The order of the low levels of BLiH⁷⁺ (isosceles triangle with apex angle 90°, R = 0.8 bohr)

Two electrons move in the continuum around fixed nuclei: Li and H are each a distance R from B, at an angle of 90°, where R = 0.8. In atomic units Ĥ = h₁ + h₂ + 1/r₁₂, with h = −∇²/2 − 3/r_Li − 5/r_B − 1/r_H. Energies omit the nuclear repulsion, 5/0.8 + 15/0.8 + 3/1.1314 ≈ 27.652. The point group is Cs, with Li at (0.54, 0, 0), B at (−0.25, −0.13, 0) and H at (−0.38, 0.66, 0). Levels are numbered 1¹A′, 2¹A′, … in each sector. How much of their order can be proved?

Bounds are rounded outwards (lower ones down, upper ones up). Gaps come from the printed numbers.

The states of h below −3.06 are counted by the eigenvalues above 1 of its Birman–Schwinger kernel. Expanding that in 1518 Sturmians, with a bound on the rest, shows that eigenvalue number 15 is at most 0.96, so there are only 14: 10×a′ + 4×a″. Gaussian orbitals |i⟩ approximate those, and 6×a′ + 3×a″ more allow for correlation. Bounds on their residuals prove h ≥ Σ eᵢ|i⟩⟨i| − 3.06(1 − P), where P projects on all 23. These are the main ones used below, with their radius about the centre of charge, their mean inverse distance from each kind of centre (which shows where they sit) and their e:

orbital | √⟨r²⟩ | ⟨1/r_Li⟩ | ⟨1/r_B⟩ | ⟨1/r_H⟩ | e
1a′ | 0.427 | 1.36 | 4.89 | 1.26 | −17.625
2a′ | 0.676 | 3.24 | 1.63 | 0.94 | −10.882
3a′ | 0.843 | 1.11 | 1.50 | 1.84 | −7.749
1a″ | 0.861 | 1.17 | 1.48 | 1.01 | −7.174
4a′ | 1.1 | 0.86 | 1.45 | 0.92 | −6.254
5a′ | 1.1 | 1.33 | 1.25 | 0.96 | −5.100

Without repulsion a configuration has its bare energy, the sum of its e. A state with an electron outside P is only known to lie above −17.625 − 3.06 = −20.685, a ceiling on every bound from these orbitals. Bazley's projection restores part of the repulsion: by Cauchy–Schwarz, 1/r₁₂ is at least the operator that is (Q r₁₂ Q)⁻¹ on a set Q of configurations and 0 elsewhere, so that replacement lowers every level. Here Q holds all 529 products, and the true Ĥ in the same space gives upper bounds (15 s). Each gap is relative to the level's distance below the one-electron ion at −17.621.

level | leading configuration (uncertified) | its bare energy | lower | upper | gap
1¹A′ | (1a′)² 98% | −17.625 − 17.625 = −35.250 | −32.627 | −32.350 | 1.9%
1³A′ | 1a′ 2a′ over 99% | −17.625 − 10.882 = −28.507 | −27.267 | −27.234 | 0.34%
2¹A′ | 1a′ 2a′ 98% | −17.625 − 10.882 = −28.507 | −26.962 | −26.842 | 1.3%
2³A′ | 1a′ 3a′ 99% | −17.625 − 7.749 = −25.374 | −24.140 | −24.110 | 0.46%
3¹A′ | 1a′ 3a′ 98% | −17.625 − 7.749 = −25.374 | −23.974 | −23.897 | 1.2%
1³A″ | 1a′ 1a″ 99% | −17.625 − 7.174 = −24.799 | −23.566 | −23.534 | 0.54%
1¹A″ | 1a′ 1a″ 97% | −17.625 − 7.174 = −24.799 | −23.420 | −23.347 | 1.3%
3³A′ | 1a′ 4a′ 98% | −17.625 − 6.254 = −23.879 | −22.805 | −22.778 | 0.52%
4¹A′ | 1a′ 4a′ 96% | −17.625 − 6.254 = −23.879 | −22.664 | −22.584 | 1.6%
4³A′ | 1a′ 5a′ 98% | −17.625 − 5.100 = −22.725 | −21.708 | −21.620 | 2.2%
5¹A′ | 1a′ 5a′ 90% | −17.625 − 5.100 = −22.725 | −21.650 | −21.515 | 3.5%

The same calculation puts every other level at −21.495 or above, so exactly 6·1 + 5·3 = 21 states lie lower, counting each level's spin and spatial degeneracy. The proved order is 1¹A′ < 1³A′ < 2¹A′ < 2³A′ < 3¹A′ < 1³A″ < 1¹A″ < 3³A′ < 4¹A′ < {4³A′, 5¹A′}, with overlapping enclosures in braces.

Separate Temple–Lehmann bounds with correlated Gaussians narrow 1¹A′ to [−32.3644504, −32.3643931], 1³A′ to [−27.237114, −27.236808], 2¹A′ to [−26.8521, −26.8509] and 1³A″ to [−23.53983, −23.53845].

Where one configuration makes up at least half of both a triplet and a singlet of the same symmetry, the best of these enclosures test Hund's rule. The means are those of the pure configuration in each spin:

configuration | levels | ⟨r₁₂⟩ | ⟨1/r₁₂⟩ | singlet − triplet | lower level
1a′ 2a′ | 1³A′, 2¹A′ | 0.886, 0.793 | 1.28, 1.69 | [0.384708, 0.386214] | triplet
1a′ 3a′ | 2³A′, 3¹A′ | 0.905, 0.832 | 1.30, 1.56 | [0.136, 0.243] | triplet
1a′ 1a″ | 1³A″, 1¹A″ | 0.908, 0.837 | 1.30, 1.55 | [0.11845, 0.19283] | triplet
1a′ 4a′ | 3³A′, 4¹A′ | 1.04, 1.01 | 1.13, 1.38 | [0.114, 0.221] | triplet
1a′ 5a′ | 4³A′, 5¹A′ | 1.08, 1.06 | 1.12, 1.26 | [−0.030, 0.193] | undecided